Exactly solvable pieces for the spin-1/2 Heisenberg model on a bond-depleted diamond lattice, J = (1, 1/3, 1)

Spins 1/2 sit on an infinite diamond lattice with 1/8 of its bonds removed. Its 3D cell has eight sites (A1 to A4, B1 to B4), and B3(0,0,−1) is B3 shifted by (0,0,−1) cells. Each cell's 14 bonds form three symmetry classes:
class 1, J₁ = 1: A1–B1, A1–B3(0,0,−1), A2–B2(0,0,−1), A2–B4, A3–B1, A3–B3, A4–B2, A4–B4 (making chains)
class 2, J₂ = 1/3: B1–B4(0,−1,0), B2–B3(−1,1,0) (making dimers)
class 3, J₃ = 1: A1–A2, A1–A2(1,0,0), A3–A4, A3–A4(1,0,0) (making chains)
H = Σ J Sᵢ·Sⱼ counts each bond once, with ħ = 1. Bound the ground-state energy per site, e.

Decimal bounds are rounded outwards (lower ones down, upper ones up). Gaps and percentages come from the printed numbers.

Let cₖ be the mean of ⟨S·S⟩ over class k. The classes have 1, 1/4 and 1/2 bonds per site, so e = c₁ + (1/12)c₂ + (1/2)c₃. An operator inequality on a small piece, averaged over its symmetry copies, constrains c₁, c₂ and c₃ in any state. Minimizing e under such constraints gives a lower bound. A piece's sites are numbered as listed, and a sum of spins shares its letter with its quantum number.

Single bonds allow −3/4 ≤ c₁, c₂, c₃ ≤ 1/4, so e ≥ −19/16, with the optimum c = (−3/4, −3/4, −3/4).

Stars.
(a) On the three-arm star {A1, A2, B1, B3(0,0,−1)}, K = S₂+S₃+S₄ and T = S₁+K give S₁·K = (1/2)T(T+1) − (1/2)K(K+1) − 3/8, with minimum −5/4 at (K, T) = (3/2, 1) (next −3/4 at (1/2, 0), then 1/4 at (1/2, 1)). Its bonds 1–3, 1–4 (class 1) and 1–2 (class 3) give 2c₁ + c₃ ≥ −5/4, which the last optimum's −9/4 violates.
(b) The three-arm star {B1, A1, A3, B4(0,−1,0)} has the levels of (a). Its bonds 1–2, 1–3 (class 1) and 1–4 (class 2) give 2c₁ + c₂ ≥ −5/4, which the last optimum's −9/4 violates.
(c) On the four-arm star {A1, A2, B1, A2(1,0,0), B3(0,0,−1)}, K = S₂+S₃+S₄+S₅ and T = S₁+K give S₁·K = (1/2)T(T+1) − (1/2)K(K+1) − 3/8, with minimum −3/2 at (K, T) = (2, 3/2) (next −1 at (1, 1/2), then 0 at (0, 1/2)). Its bonds 1–3, 1–5 (class 1) and 1–2, 1–4 (class 3) give 2c₁ + 2c₃ ≥ −3/2, which the last optimum's −3 violates.
By (a), (b) and (c), e = (1/3)(2c₁ + c₃) + (1/12)(2c₁ + c₂) + (1/12)(2c₁ + 2c₃) ≥ −5/12 − 5/48 − 1/8 = −31/48, now at c = (−1/2, −1/4, −1/4).

Trial states give upper bounds.
Put A2, A4, B1 and B3 down and A1, A3, B2 and B4 up in every cell. Then 8 of 8, 2 of 2 and 4 of 4 bonds are antiparallel, so c = (−1/4, −1/4, −1/4) and e ≤ −19/48 < −0.3958.
On each antiparallel bond of class 1 or 3, with i up and j down, now apply exp(−2iθ SˣᵢSʸⱼ), and write s = sin θ, u = cos θ. These gates commute, and a partner of spin S shortens a site's mean spin by u^(2S). Summing 2S over a site's partners gives m = 4 (A1, A2, A3, A4) and 2 (B1, B2, B3, B4). With g = uᵐ⁻¹, a gated bond's ⟨S·S⟩ is multiplied by gᵢgⱼ + s(gᵢ + gⱼ), and any other's by u^(2S) for each partner that its ends don't share:
  c₁ = −(1/4)u⁴ − (1/4)su − (1/4)su³
  c₂ = −(1/4)u⁴
  c₃ = −(1/4)u⁶ − (1/2)su³
At s = 0.31, c ≈ (−0.3445, −0.2043, −0.3178) and e ≤ −0.5204.
Or isolate the bonds {A1, B1}, {A2, B4}, {A3, B3} and {A4, B2}, repeated in every cell. Rotation-averaged ground states make all other bonds vanish. So e ≤ (−4 × 3/4)/8 = −3/8 = −0.375.

Each row keeps the pieces above it, except in the last column. Gaps run from the exact fractions above to the −0.5204 of the gated state, relative to its magnitude.
pieces added | inequalities kept for these pieces (the strongest for each left side) | e ≥ | gap | e ≥ from these and single bonds
single bonds | 6 | −1.1875 | 128% | −1.1875
stars | 7 | −0.6459 | 24% | −0.6459
Of the inequalities kept in all rows together, four aren't printed above, as no bound in the table needs them.

So −0.6459 ≤ e ≤ −0.5204. The gated state leaves slack 0.2432 in (a), 0.3567 in (b) and 0.1754 in (c). Multiplied by 1/3, 1/12 and 1/12, that is 65%, 24% and 12% of the gap of 0.1255 (101% in all, owing to rounding). With e ≤ −0.5204, the inequalities above force c₁ ≤ −0.165; c₃ ≥ −0.585.

Varying J₃ alone also uses:
  2c₁ ≥ −1, from equal weights on the two-arm star {A1, B1, B3(0,0,−1)}
The bound is then a broken line:
J₃ | optimal c | e ≥
0 to 5/3 | (−1/2, −1/4, −1/4) | −25/48 − (1/8)J₃
5/3 to 2 | (−1/4, −3/4, −1/2) | −5/16 − (1/4)J₃